Critical couplings of the finite-range well √r (1 − r), from Birman–Schwinger traces

In the continuum in three dimensions, H = −∇² − g v(r) (ħ = 1, mass ½), with v(r) = √r (1 − r) for r < 1 and v = 0 beyond. Bound states with ℓ = 0 appear at couplings g₁ < g₂ < …. Bound the first two from the sums Tₙ = Σⱼ gⱼ⁻ⁿ, then repeat for ℓ = 1 and for ℓ = 2.

Bounds are rounded outwards (lower ones down, upper ones up). Percentages come from the printed numbers.

At zero energy the radial function is f, with f″ + 2f′/r = −g v f and f(0) = 1. It joins 1/r at r = 1 when the Jost function D(g) = f(1) + f′(1) vanishes. In f = Σ(−g)ⁿfₙ, with f₀ = 1, the step from v fₙ to fₙ₊₁ turns r^p into r^(p+2)/((p + 2)(p + 3)). With D = Σ(−g)ⁿdₙ, so that dₙ₊₁ = ∫₀¹ r v fₙ dr:

v f₀ = √r − r^(3/2)
f₁ = 4r^(5/2)/35 − 4r^(7/2)/63
d₁ = 2/5 − 2/7 = 4/35 ≈ 0.1142857
v f₁ = 4r³/35 − 8r⁴/45 + 4r⁵/63
f₂ = 2r⁵/525 − 4r⁶/945 + r⁷/882
d₂ = 4/175 − 4/135 + 4/441 = 76/33075 ≈ 0.002297808
v f₂ = 2r^(11/2)/525 − 38r^(13/2)/4725 + 71r^(15/2)/13230 − r^(17/2)/882
f₃ = 8r^(15/2)/133875 − 8r^(17/2)/80325 + 142r^(19/2)/2639385 − 2r^(21/2)/213003
d₃ = 4/7875 − 76/80325 + 71/125685 − 1/9261 = 6994/373912875 ≈ 0.00001870489
d₄ ≈ 8.202060×10⁻⁸

Decimals are shown rounded, and later steps use unrounded values. D is the determinant Π(1 − g/gⱼ) of a positive kernel, so T₁ = d₁, T₂ = d₁T₁ − 2d₂, and so on by Newton's identities:

T₂ = 16/1225 − 152/33075 = 8/945 ≈ 0.008465608
T₃ = 32/33075 − 304/1157625 + 6994/124637625 = 542/712215 ≈ 0.0007610062
T₄ ≈ 0.00008697213 − 0.00001945234 + 2.137702×10⁻⁶ − 3.280824×10⁻⁷ ≈ 0.00006932941

Positivity means Tₙ^(−1/n) < g₁ < Tₙ₋₁/Tₙ. By Bonferroni's inequalities, the first zero of D cut off at order n is a lower bound for odd n and an upper one for even n. A validated node count gives 10.959545 < g₁ < 10.959546, and brackets give each printed bound's relative error, from the middle of that interval.

n | Tₙ^(−1/n) | Tₙ₋₁/Tₙ | zero at order n
1 | 8.7 (21%) | none | 8.7 (21%)
2 | 10.868 (0.84%) | 13.5 (23%) | 11.34 (3.5%)
3 | 10.9531 (0.059%) | 11.13 (1.6%) | 10.943 (0.15%)
4 | 10.95899 (0.0051%) | 10.977 (0.16%) | 10.96005 (0.0046%)

Four traces also define a 2×2 Ritz problem, (T₁ − gT₂)(T₃ − gT₄) = (T₂ − gT₃)², or g² − 190.2288g + 1965.972 = 0. Its roots G₁ ≈ 10.96705 and G₂ ≈ 179.26 give g₁ ≤ 10.9671, 2.3 times closer than T₃/T₄, and g₂ ≤ 179.3. Taking G₂⁻⁴ ≈ 9.68×10⁻¹⁰ out of T₄ gives g₁ ≥ 10.95903, barely above 10.95899. Taking G₁⁻² ≈ 0.0083142 out of T₂ gives g₂ ≥ 81.2, which is 12% below the node count's g₂ ≈ 92.395.

For ℓ = 1, the divisor is (p + 2)(p + 5) and D = f(1) + f′(1)/3:
v f₀ = √r − r^(3/2)
f₁ = 4r^(5/2)/55 − 4r^(7/2)/91
d₁ = 2/15 − 2/21 = 4/105 ≈ 0.03809524
v f₁ = 4r³/55 − 584r⁴/5005 + 4r⁵/91
f₂ = r⁵/550 − 292r⁶/135135 + 2r⁷/3185
d₂ = 4/825 − 292/45045 + 4/1911 = 724/1576575 ≈ 0.0004592233
d₃ ≈ 2.685504×10⁻⁶, d₄ ≈ 9.237910×10⁻⁹
T₂ = 16/11025 − 1448/1576575 = 8/15015 ≈ 0.0005328005
T₃ = 32/1576575 − 2896/165540375 + 430778/53469541125 = 158/14549535 ≈ 0.00001085945
T₄ ≈ 4.1369347×10⁻⁷ − 2.4467443×10⁻⁷ + 1.0230491×10⁻⁷ − 3.695164×10⁻⁸ ≈ 2.343723×10⁻⁷
Then g² − 452.4278g + 18689.57 = 0, so 45.450 ≤ g₁ ≤ 45.99 and, from T₂, 129 ≤ g₂ ≤ 407.

For ℓ = 2, the divisor is (p + 2)(p + 7) and D = f(1) + f′(1)/5:
v f₀ = √r − r^(3/2)
f₁ = 4r^(5/2)/75 − 4r^(7/2)/119
d₁ = 2/25 − 2/35 = 4/175 ≈ 0.02285714
v f₁ = 4r³/75 − 776r⁴/8925 + 4r⁵/119
f₂ = 2r⁵/1875 − 388r⁶/294525 + r⁷/2499
d₂ = 4/1875 − 388/133875 + 4/4165 = 916/4685625 ≈ 0.0001954915
d₃ ≈ 8.858818×10⁻⁷, d₄ ≈ 2.491472×10⁻⁹
T₂ = 16/30625 − 1832/4685625 = 88/669375 ≈ 0.0001314659
T₃ = 352/117140625 − 3664/819984375 + 2580932/971134828125 = 23668/19819078125 ≈ 1.194203×10⁻⁶
T₄ ≈ 2.7296066×10⁻⁸ − 2.5700474×10⁻⁸ + 2.0248727×10⁻⁸ − 9.965889×10⁻⁹ ≈ 1.187843×10⁻⁸
Then g² − 845.1658g + 73901.48 = 0, so 95.79 ≤ g₁ ≤ 99.1 and, from T₂, 184 ≤ g₂ ≤ 747.

In these two cases node counts give g₁ ≈ 45.521 and 96.362, and g₂ ≈ 163.04 and 249.41, so g₂/g₁ goes from 8.43 to 3.58 and 2.59. Bargmann's 1/T₁ now falls short of g₁ by 42% and 55%, and T₂^(−1/2) by 4.8% and 9.5%. These intervals don't order the second ℓ = 0 level and the first ℓ = 2 level, which the node count puts at g ≈ 92.395 and 96.362.